Temple and Lehmann bounds for the Cornell potential for strangeonium in the p wave

In the continuum in three dimensions, H = −2∇² + V(r), in GeV and GeV⁻¹, for two quarks of mass 0.5, with V(r) = −0.25/r + 0.15r. Bound the lowest level E with ℓ = 1, using N-term polynomials in r times r² e^(−0.5r) or in r² times r² e^(−0.04r²) as reduced radial functions. Errors are relative to the kinetic energy.

Bounds are rounded outwards (lower ones down, upper ones up), and Temple's parameter ρ is rounded down. Errors and the gap come from the printed numbers.

Temple's bound, E ≥ ⟨H⟩ − σ²/(ρ − ⟨H⟩) with σ² = ⟨H²⟩ − ⟨H⟩², follows from (H − E)(H − ρ) ≥ 0. It needs a ρ above ⟨H⟩ and no higher than the rest of this sector's spectrum. Interval arithmetic shows V + 4/r² ≥ 2.7373 + 0.0228625152/sinh²(0.086r) − 2.41982328 sech²(0.086r). That Pöschl–Teller potential, a constant plus 2[α²s(s − 1)/sinh²(αr) − α²b(b + 1) sech²(αr)] with α = 0.086, s = 1.84 and b = 12.3, adds 2[−α²(b − s − 2n)²] to that constant for n nodes. It therefore has its second level at 2.7373 + 2[−(0.086·8.46)²] ≈ 1.6786, so take ρ = 1.67. For reference, node counting gives 1.1408549 < E < 1.1408550, with a kinetic energy near 0.417. The tables give the N-term Ritz upper bound, that state's variance and Temple bound, and Lehmann's lower bound. Brackets give errors from the middle of the node count's interval.

For u = r² e^(−0.5r), Hu/u = 3.75/r − 0.5 + 0.15r. ⟨1/r⟩ = 1/4 = 0.25 and ⟨r⟩ = 5, so ⟨H⟩ ≈ 1.18750. The square is 14.0625/r² − 3.75/r + 1.375 − 0.15r + 0.0225r², so ⟨H²⟩ ≈ 1.1719 − 0.9375 + 1.3750 − 0.7500 + 0.6750 ≈ 1.5344 and σ² ≈ 0.1242. Temple subtracts 0.1242/0.4825 ≈ 0.2574.
With u normalized and ru added, the matrices of 1, H and H² are S ≈ [[1, 5], [5, 30]], H ≈ [[1.1875, 5.75], [5.75, 37.25]] and G ≈ [[1.53438, 6.54063], [6.54063, 48.1958]]. From the unrounded entries, Ritz's equation is λ² − 3.075000λ + 2.234375 ≈ 0. Lehmann's bound, the best Temple bound in the span, is the root below ρ of det(G − ρH − λ(H − ρS)), here λ² − 6.06329λ + 5.51434 ≈ 0.
N | Ritz | its σ² | its Temple bound | Lehmann
1 | 1.188 (11%) | 0.124 | 0.930 (51%) | 0.930 (51%)
2 | 1.1776 (8.8%) | 0.0669 | 1.041 (24%) | 1.114 (6.4%)
3 | 1.14444 (0.86%) | 0.00654 | 1.1319 (2.1%) | 1.1356 (1.3%)
4 | 1.1426 (0.42%) | 0.0106 | 1.122 (4.5%) | 1.1360 (1.2%)
6 | 1.140949 (0.023%) | 0.000262 | 1.14045 (0.097%) | 1.14060 (0.061%)
8 | 1.140878 (0.0055%) | 0.000202 | 1.14049 (0.088%) | 1.14073 (0.030%)
At N = 8 (70 ms), the Ritz state's innermost 1% of probability carries 70% of σ², and its outermost 1% carries 14%. The node count's ρ = 1.693 would take Lehmann's bound to 1.140830 (0.0060%).

For u = r² e^(−0.04r²), Hu/u = −0.25/r + 0.8 + 0.15r − 0.0128r². ⟨1/r⟩ = 4√2/(15√π) ≈ 0.21276922, ⟨r⟩ = 20√2/(3√π) ≈ 5.3192304 and ⟨r²⟩ = 125/4 = 31.25, so ⟨H⟩ ≈ 1.14469226. The square is 0.0625/r² − 0.4/r + 0.565 + 0.2464r + 0.00202r² − 0.00384r³ + 0.00016384r⁴, so ⟨H²⟩ ≈ 0.003333333 − 0.085107686 + 0.565000000 + 1.310658372 + 0.063125000 − 0.765969178 + 0.224000000 ≈ 1.31503984 and σ² ≈ 0.0047195. Temple subtracts 0.0047195/0.52531 ≈ 0.008984.
Adding r²u gives S ≈ [[1, 31.25], [31.25, 1367.19]], H ≈ [[1.14469, 36.0909], [36.0909, 1805.54]] and G ≈ [[1.31504, 42.0083], [42.0083, 2487.51]]. From the unrounded entries, Ritz's equation is λ² − 2.854069λ + 1.956450 ≈ 0. Lehmann's is λ² − 3.148482λ + 2.285962 ≈ 0.
N | Ritz | its σ² | its Temple bound | Lehmann
1 | 1.1447 (0.92%) | 0.00472 | 1.1357 (1.2%) | 1.1357 (1.2%)
2 | 1.14424 (0.81%) | 0.00446 | 1.1357 (1.2%) | 1.1357 (1.2%)
3 | 1.14138 (0.13%) | 0.00126 | 1.1389 (0.47%) | 1.1395 (0.32%)
4 | 1.14112 (0.064%) | 0.000792 | 1.1396 (0.30%) | 1.1397 (0.28%)
6 | 1.140915 (0.014%) | 0.000289 | 1.14036 (0.12%) | 1.14039 (0.11%)
8 | 1.140877 (0.0053%) | 0.000147 | 1.14059 (0.064%) | 1.14060 (0.061%)
At N = 8 (0.1 s), the Ritz state's innermost 1% of probability carries 63% of σ², and its outermost 1% carries 7%.

With ρ = 1.67, the tables give at best 1.14073 ≤ E ≤ 1.140877, a gap of 0.035%.